Choosing moments to bound the energy of a seven-site piece of the square lattice in the extended Hubbard model

The sites, with one orbital each, lie on a square grid:

         1
 2   3   4
     5   6   7

The seven nearest-neighbour bonds are 2–3–4, 5–6–7, 1–4, 3–5 and 4–6. The Hamiltonian is H = −t Σ hᵢⱼ + U Σ nᵢ↑nᵢ↓ + V Σ (nᵢ − 1)(nⱼ − 1), where hᵢⱼ = Σσ (c†ᵢσ cⱼσ + h.c.) hops along a bond. Here t = 1, U = 8 and V = 3 on the bonds, so energies are in units of t.

E₀ is the lowest energy of this finite lattice model with six electrons. Which of 11 families of constraints raise a lower bound on it most?

Bounds are rounded outwards (lower ones down, upper ones up), and in the table of candidates, shares between 1.5% and 2% are rounded down. Unless stated otherwise, gaps and percentages come from the printed numbers.

The one-electron levels are ±2.334, ±1, ±0.742 and 0, so six free electrons close a shell below a gap of 0.742, at a total of −8.15. With the interaction, the best determinant found, with Sᶻ = 1, gives E₀ ≤ −3.737, and a Lanczos vector of spin 0 over 1225 determinants gives E₀ ≤ −4.817. Their difference, 1.080, serves as the correlation energy.

A ground state makes the matrix ⟨A†B⟩ positive semidefinite for A, B in any list of operators, and has ⟨A†(Σnᵢ − 6)⟩ = 0, so the least ⟨H⟩ under these conditions is a lower bound. The first list has 1, cᵢσ, nᵢ, nᵢ↑nᵢ↓, cᵢ↑cᵢ↓, the spins Sᵢ and their adjoints. Averaging over spin rotations and the symmetry (2↔7, 3↔6) leaves 99 unknown moments, and the bound is −10.017. No state has the optimal moments found. They make site 2 empty, single and double with probabilities p₀ = 0.076, p₁ = 0.924 and p₂ = 0.000, for which Cauchy–Schwarz limits |⟨h₂₃⟩| to √(8p₁)(√p₀ + √p₂) = 0.75, yet they have 1.43.

At site 3 the equations of motion are
  [c₃↑, H] = −c₂↑ − c₄↑ − c₅↑ + 8n₃↓c₃↑ + φc₃↑,
  [n₃↓c₃↑, H] = 8n₃↓c₃↑ + φn₃↓c₃↑ − (n₃↓c₂↑ − S⁻₃c₂↓ + c†₂↓c₃↑c₃↓) − (n₃↓c₄↑ − S⁻₃c₄↓ + c†₄↓c₃↑c₃↓) − (n₃↓c₅↑ − S⁻₃c₅↓ + c†₅↓c₃↑c₃↓),
where φ = 3(n₂ − 1) + 3(n₄ − 1) + 3(n₅ − 1) is the potential of the other sites.
They suggest some of these 11 candidates, each taken together with adjoints, spin-rotated images and i ↔ j:
- Hubbard operators: nᵢ↓cᵢ↑ on the 7 sites
- spin-flip hops: c†ᵢ↑cⱼ↓ on the 7 bonds
- triplet pairs: cᵢ↑cⱼ↑ on the 7 bonds
- spin-dressed electrons: Sᶻᵢcⱼ↑ + S⁻ᵢcⱼ↓ on the 7 bonds
- charge-dressed electrons: nᵢcⱼ↑ on the 7 bonds
- spin-3/2 operators: S⁺ᵢcⱼ↓ on the 7 bonds
- distant spin dressings: Sᶻᵢcₖ↑ + S⁻ᵢcₖ↓ on the 8 pairs i, k two bonds apart
- distant charge dressings: nᵢcₖ↑ on the 8 pairs i, k two bonds apart
- three-site operators: the spin-½ parts of c†cc, one factor per site, on the 10 connected triples
- two-site density matrices: ρ ⪰ 0 on the 7 bonds
- stationarity conditions: ⟨[H, A†B]⟩ = 0, true of any eigenstate, for A and B of the form cᵢ↑ or nᵢ↓cᵢ↑

Each round tries every candidate left. The table gives the share of the remaining gap that it closes, and the best is kept. A row ends when its family is kept. We stop after six rounds. Figures for sets whose bounds aren't printed use unrounded values.

candidate | round 1 | round 2 | round 3 | round 4 | round 5 | round 6
Hubbard operators | 18% | 14% | 50%
spin-flip hops | 2% | 1% | 1% | 0% | 9% | 0.1%
triplet pairs | 0% | 0% | <0.1% | 0% | 4% | 0%
spin-dressed electrons | 0% | 11% | 25% | 22% | 38%
charge-dressed electrons | 33% | 20%
spin-3/2 operators | 0% | 0% | 0.2% | 0% | 3% | 0%
distant spin dressings | 0% | 0% | 4% | 11% | 9% | 10%
distant charge dressings | 12% | 10% | 21% | 24% | 19% | 27%
three-site operators | 0% | 0% | 24% | 25%
two-site density matrices | 41%
stationarity conditions | 0% | 0% | 1.6% | 3% | 7% | 6%

round | added | moments | largest block | seconds for the kept set | E₀ ≥ | gap/correlation energy
1 | two-site density matrices | 111 | 10 | 0.04 | −7.905 | 286%
2 | charge-dressed electrons | 188 | 13 | 0.06 | −7.291 | 229%
3 | Hubbard operators | 249 | 18 | 0.08 | −6.055 | 115%
4 | three-site operators | 1111 | 48 | 1.5 | −5.748 | 86%
5 | spin-dressed electrons | 1298 | 56 | 2.2 | −5.394 | 53%
6 | distant charge dressings | 1628 | 64 | 3.5 | −5.238 | 39%

The Hubbard operators work together with the charge-dressed electrons: they raise the bound by 0.428 in round 2, but by 1.236 in round 3. Leaving one family out of the final set multiplies its gap by 1.33 (two-site density matrices), 2.6 (charge-dressed electrons), 1.78 (Hubbard operators), 1.71 (three-site operators), 1.80 (spin-dressed electrons) and 1.37 (distant charge dressings).

Here are some uncertified moments of the optima found, beside the symmetry-averaged trial state's. Spin correlations are left out where the energy needn't fix them yet.

moment | round 1 | round 2 | round 6 | trial state
⟨n₁⟩ | 0.854 | 0.856 | 0.865 | 0.905
⟨n₂⟩ | 0.720 | 0.784 | 0.826 | 0.808
⟨n₃⟩ | 0.962 | 0.992 | 0.892 | 0.888
⟨n₄⟩ | 0.932 | 0.813 | 0.907 | 0.976
⟨n₅⟩ | 0.849 | 0.779 | 0.791 | 0.726
⟨n₁↑n₁↓⟩ | 0.055 | 0.026 | 0.031 | 0.043
⟨n₂↑n₂↓⟩ | 0.011 | 0.013 | 0.020 | 0.020
⟨n₃↑n₃↓⟩ | 0.153 | 0.128 | 0.134 | 0.122
⟨n₄↑n₄↓⟩ | 0.141 | 0.064 | 0.126 | 0.118
⟨n₅↑n₅↓⟩ | 0.032 | 0.016 | 0.052 | 0.052
⟨h₁₄⟩ | 1.516 | 1.098 | 1.120 | 1.263
⟨h₂₃⟩ | 1.325 | 1.181 | 1.097 | 1.164
⟨h₃₄⟩ | 0.846 | 0.943 | 0.670 | 0.544
⟨h₃₅⟩ | 1.023 | 0.966 | 0.796 | 0.863
⟨S₁·S₄⟩ | – | – | −0.380 | −0.503
⟨S₂·S₃⟩ | – | – | −0.325 | −0.356
⟨S₃·S₄⟩ | – | – | −0.091 | −0.063
⟨S₃·S₅⟩ | – | – | −0.118 | −0.098

The mean occupations per one-electron orbital, each rounded on its own, are:

level | round 1 | round 2 | round 6 | trial state
−2.334 | 1.969 | 1.950 | 1.794 | 1.799
−1.000 | 1.997 | 1.949 | 1.610 | 1.640
−0.742 | 1.887 | 1.528 | 1.472 | 1.620
0.000 | 0.097 | 0.260 | 0.543 | 0.347
0.742 | 0.017 | 0.124 | 0.286 | 0.308
1.000 | 0.003 | 0.132 | 0.191 | 0.194
2.334 | 0.030 | 0.057 | 0.104 | 0.092

With the multipliers checked in interval arithmetic, the families kept give −5.238 ≤ E₀ ≤ −4.817. For other values of V, here is the bracket with the first list and Hubbard operators, and the share of it that one more family closes.

V | 0 | 1 | 2 | 4 | 8
E₀ ≤ | −3.699 | −3.922 | −4.254 | −6.620 | −32.664
E₀ ≥ | −4.821 | −5.853 | −7.184 | −12.038 | −33.511
spin-flip hops | 0% | 0% | 0% | 0.1% | 6%
triplet pairs | 0% | 0% | 0% | 0% | 0%
spin-dressed electrons | 58% | 31% | 18% | 8% | 16%
charge-dressed electrons | 25% | 50% | 60% | 64% | 98%
spin-3/2 operators | 0% | 0% | 0% | 0% | 0%
distant spin dressings | 32% | 16% | 9% | 1% | 2%
distant charge dressings | 7% | 33% | 43% | 56% | 90%
three-site operators | 8% | 4% | 2% | 2% | 20%
two-site density matrices | 31% | 53% | 48% | 31% | 37%
stationarity conditions | 2% | 0% | 0% | 0% | 0%